The π population of C4 in phenalenone from energy bounds alone

Phenalenone, C₁₃H₈O, has the SMILES O=C1C=Cc2cccc3cccc1c23, whose order numbers its heavy atoms. It is held planar, with these (y, z) in Å: O1 (−0.09, 3.64), C2 (0.35, 2.49), C3 (1.79, 2.21), C4 (2.28, 0.94), C5 (1.41, −0.22), C6 (1.91, −1.51), C7 (1.04, −2.63), C8 (−0.33, −2.45), C9 (−0.89, −1.14), C10 (−2.29, −0.92), C11 (−2.80, 0.37), C12 (−1.93, 1.48), C13 (−0.55, 1.30), C14 (−0.01, −0.02). Hydrogens lie on the outer bisectors, with C–H = 1.09 Å. Ĥ is the Coulomb Hamiltonian of 6 of its 14 valence π electrons (88 electrons in all are frozen) in 8 orbitals: π₅² π₆² π₇² of Hartree–Fock (RHF) in 6-31G, and the lowest 5 of the 7 virtual π combinations closest to the STO-3G space. Its rounded integrals define a finite-basis problem, not the continuum one. Energies are in mEh, with totals counted from E(RHF) = −571.614 Eh. The Fock levels are π₅ −360 (21% on C3), π₆ −337 (21% on C9), π₇ −293, π₈ 87, π₉ 195 (24% on C14), π₁₀ 222 (20% on C10), π₁₁ 236 and π₁₂ 370. Percentages are uncertified weights of orbitals on atoms and, below, of vectors in excitations i → a of the RHF determinant (only the largest are listed).

ψ is the lowest of 1176 ¹A′ states (in Cs), and A is the π population of C4, the number of electrons in its atomic orbital. Operators are projected on these states. Atomic orbitals are the valence STO-3G functions, projected on all valence π orbitals, inactive ones included, and Löwdin-orthogonalized. Enclose ⟨A⟩ in ψ from the concavity of the lowest energy of Ĥ + λA, using a sharp floor under the second level and these trial states, found anew at each λ in fixed orbitals: Ritz vectors in the Hartree–Fock determinant's Krylov spaces. Bounds are rounded outwards. Widths are taken from the printed bounds; other table entries, intermediate steps and diagnostics use unrounded values.

As exceptions, the worked example's bounds on ⟨A⟩, its δ, each λ* and ratios quoted in the text come from the printed numbers. The Ritz bound U is rounded up, and Temple's L down.

Shell by shell, RHF gives 0.5438 (frozen electrons) + 2×0.1706 (π₅) + 2×0.0001 (π₆) + 2×0.0175 (π₇) ≈ 0.920. A's spectrum lies between A₋ = 0.54 and A₊ = 1.74. With ψ as a trial state, the lowest ¹A′ level of Ĥ + λ(A − 0.92) obeys E₀(λ) ≤ E₀(0) + λ(⟨A⟩ − 0.92). So ⟨A⟩ is enclosed by a Ritz bound U ≥ E₀(0) and Temple's L = E − σ²/(β − E) ≤ E₀(±λ), where E and σ are a trial state's mean energy and spread. β is the second level (at λ = 0, 57% π₇ → π₈) rounded down, and is proved by an untimed Cholesky factorization after lifting the lowest state. λ is in mEh.

Krylov 4 (4 functions) has U = −41.31. At λ = 50, L = −42.021 − 17.830²/(194 + 42.021) ≈ −43.37, so ⟨A⟩ ≥ 0.92 + (−43.37 + 41.31)/50 ≈ 0.878. At λ = −50, L = −42.252 − 18.353²/(191 + 42.252) ≈ −43.70, so ⟨A⟩ ≤ 0.92 + (−41.31 + 43.70)/50 ≈ 0.968.
λ | E | σ | β | L | ⟨A⟩
−200 | −55.90 | 28.9 | 158 | −59.82 | ≤ 1.013
−100 | −44.93 | 20.9 | 184 | −46.85 | ≤ 0.976
−50 | −42.25 | 18.4 | 191 | −43.70 | ≤ 0.968
−20 | −41.49 | 17.5 | 193 | −42.80 | ≤ 0.995
−10 | −41.37 | 17.4 | 193 | −42.66 | ≤ 1.055
0 | −41.31 | 17.3 | 194 | −42.59 | –
10 | −41.33 | 17.3 | 194 | −42.60 | ≥ 0.791
20 | −41.40 | 17.4 | 194 | −42.69 | ≥ 0.851
50 | −42.02 | 17.8 | 194 | −43.37 | ≥ 0.878
100 | −44.28 | 19.4 | 191 | −45.89 | ≥ 0.874
200 | −53.08 | 23.6 | 179 | −55.49 | ≥ 0.849

Summed over excited states, the uncertified curvature −E₀″(0) is χ = 2×0.146²/271 (77% π₅ → π₈) + 2×0.106²/399 (41% π₅ → π₁₁) + 2×0.167²/422 (61% π₅ → π₁₀) + 2×0.130²/507 (24% π₅ → π₁₂) + … ≈ 0.000687. If the uncertainty δ = U − L(0) = 1.28 and χ stayed constant, ±λ would give a width of 2δ/λ + χλ, which is least, 0.084, at λ* = √(2.56/0.000687) ≈ 61. Of the actual 0.090, rounding aside, about 46% comes from the errors of L, 39% from curvature and the rest from the error of U. Upper bounds E cannot replace L: doing so at λ = ±1 would claim [0.92168, 0.92234], and miss the true 0.92257.

For each trial space, trying round λ in a range set by λ*, the excitation gap and A's spread, and with the width in units of 0.00243, the distance from RHF's 0.92014 to the uncertified true 0.92257:
trial | dimension | ms each | δ | λ* | best λ tried | lower | upper | width
RHF | 1 | <0.1 | 160 | 680 | ±200 | A₋ | A₊ | 490
Krylov 2 | 2 | 2 | 19 | 240 | ±200 | 0.73 | 1.15 | 170
Krylov 4 | 4 | 4 | 1.3 | 61 | ±50 | 0.878 | 0.968 | 37
Krylov 6 | 6 | 5 | 0.11 | 18 | ±20 | 0.910 | 0.936 | 11
Krylov 8 | 8 | 7 | 0.010 | 5.4 | ±5 | 0.9188 | 0.9265 | 3.2
Krylov 12 | 12 | 9 | 0.00013 | 0.62 | ±0.5 | 0.92213 | 0.92300 | 0.36

From Krylov 4 to Krylov 12, δ shrinks 10000-fold and the width 100-fold. The RHF value, 0.920142, is first excluded by Krylov 12, and that proves that correlation in this space raises ⟨A⟩ by 0.00198 to 0.00286. Of the uncertified shift, 0.00243, changes of occupation (chiefly π₅ −0.033, π₆ −0.040, π₇ −0.049, π₈ +0.044 and π₉ +0.034) supply 0.00424. The other −0.00181 is off-diagonal, A_pq times the density matrix, with its largest terms from π₅–π₁₀ (2×0.175×0.00724 ≈ 0.0025), π₅–π₁₁ (2×0.0848×(−0.00923) ≈ −0.0016) and π₅–π₈ (2×0.136×0.00547 ≈ 0.0015).